An infinite flat honeycomb sheet of BaTe, with a cell of 10.3 bohr and model ions

The sheet has two axes of 10.3 bohr at 120°, and each cell holds Ba at (1/3, 2/3, 0) and Te at (2/3, 1/3, 0), given as two fractions of those axes and a height z in bohr. The atoms are clamped model ions, with Z = 2, r_c = 2.25 for Ba, and Z = 6, r_c = 1 for Te. They repel as point charges, and attract an electron by −Z[erf(2r/r_c + 2) + erf(2r/r_c − 2)]/2r. Electrons, N = 8 per cell, move in all of three-dimensional space with kinetic energy p²/2 and repulsion 1/r (atomic units). Bound the ground-state energy per cell, e, in the limit of large periodic supercells.

Bounds are rounded outwards (lower ones down, upper ones up). Gaps and percentages come from the printed numbers.

From below. Replace the repulsion by erf(r/s)/r with s = 2.1, which is smaller and has a positive Fourier transform. Its energy then lies above its tangent at any reference charge (Onsager). Neutralize each ion by Gaussian clouds ∝ exp(−r²/w²), with the charges Ba 2 (w = 3.9); Te 6 (w = 1.7). The electrons become independent, and a cloud of charge q adds q erf(r/√(w² + s²))/r to its ion's potential, which makes it short-ranged:

r | 0.6 | 1 | 3 | 4 | 6
Ba | 0.44 | 0.38 | −0.11 | −0.094 | −0.018
Te | 1.2 | −0.60 | −0.23 | −0.054 | −0.0017

The constants per cell are −N/(s√π) = −2.149 for the electrons' self-energy, −6.745 for the clouds', and 0.479 from the leftover repulsions Σqq′ erfc(d/√(w² + w′² + s²))/d between sites at distance d. They come from these pairs, at unrounded d:

pair | d | number per cell | energy
Ba–Te | 5.947 | 3 | 0.462
Ba–Ba | 10.30 | 3 | 0.016
Ba–Te | 11.89 | 3 | 0.001
others | – | – | 7×10⁻⁵

Neumann walls can only lower the levels, so cut space at a centred slab of thickness 11. Outside it the potential exceeds −0.035, so nothing there lies below the Fermi level, −0.214. Each screened ion's potential is negative from the walls on, so adding its mirror images lowers the potential inside and makes it periodic. Those bands are certified with 1955 cosine and plane waves, where a Schur complement for the others costs 0.0040, and on 100 k-points, where concavity in k costs 0.0066. With both allowances they sum to at least −2.503, and the occupied ones, with all but the farthest waves' part of that complement, are:

band | parity | near k = 0 | sampled range | electrons | energy
1 | even in z | −0.563 | −0.563 to −0.562 | 2 | −1.125
2 | even in z | −0.229 | −0.242 to −0.229 | 2 | −0.476
3 | even in z | −0.229 | −0.237 to −0.229 | 2 | −0.464
4 | odd in z | −0.218 | −0.218 to −0.214 | 2 | −0.431
The energies total −2.496. Concavity, the farthest waves and rounding take off another 0.007.

From above. Take Bloch orbitals that vanish on the walls (1792 waves, periodic parts frozen around each of 25 k-points). Confining the electric field to the slab can only raise its energy (Thomson), which bounds the electrostatics by an Ewald sum over mirror images, whose cores only repel. The freezing damps exchange at separation r by no more than a factor 1 − (r/24)², and what lies beyond is negative and dropped.

trial state | kinetic | ions and Hartree ≤ | exchange ≤ | e ≤ | time
unpolarized | 2.843 | −9.637 | −2.043 | −8.83 | 11 s

The lower bound depends on the clouds as follows, each with its own s. The sums list the three constants in the order above, and gaps are relative to the trial state's exchange energy.

clouds | s | constants + bands | e ≥ | gap to −8.83, over 2.043 | time
points (w = 0) | 2.7 | −1.672 − 8.358 + 0.011 − 1.920 | −11.94 | 152% | 6 s
Ba 2 (w = 3.9); Te 6 (w = 1.7) | 2.1 | −2.149 − 6.745 + 0.479 − 2.503 | −10.92 | 102% | 6 s

At fixed clouds, s trades two losses, measured here in the best trial state: the dropped repulsion erfc(r/s)/r, mirror images included, and the energy of the density's fluctuations about its mean.

s | dropped repulsion | fluctuations | constants + bands | e ≥
0.95 | 0.246 | 2.91 | −4.751 − 8.260 + 0.336 − 0.362 | −13.04
1.5 | 0.604 | 1.38 | −3.009 − 7.562 + 0.390 − 0.848 | −11.03
2.1 | 1.13 | 0.740 | −2.149 − 6.745 + 0.479 − 2.503 | −10.92
2.6 | 1.63 | 0.482 | −1.736 − 6.106 + 0.577 − 4.114 | −11.38
3.2 | 2.25 | 0.311 | −1.410 − 5.428 + 0.725 − 5.990 | −12.11

The walls can also be moved in. The spreads are the electrons' uncertified rms z.

slab | potential outside ≥ | e ≥ (Neumann) | spread | e ≤ (Dirichlet) | spread
7 | −0.28 | −11.24 | some at the floor | −8.52 | 1.30
9 | −0.095 | −10.96 | 1.47 | −8.77 | 1.47
11 | −0.035 | −10.92 | 1.44 | −8.83 | 1.57

So −10.92 ≤ e ≤ −8.83, a gap of 0.261 per electron. Per cell it is 102% of the trial exchange energy and 24% of the upper bound's size. Narrowing the slab to 7 costs 0.32 below and 0.31 above, and there the proved floor outside, which is not sharp, limits the Fermi level. At s = 2.1 the two losses make up 54.1% and 35.4% of the gap, and the band sum's allowances 0.5%, which leaves 10.0% for the rest.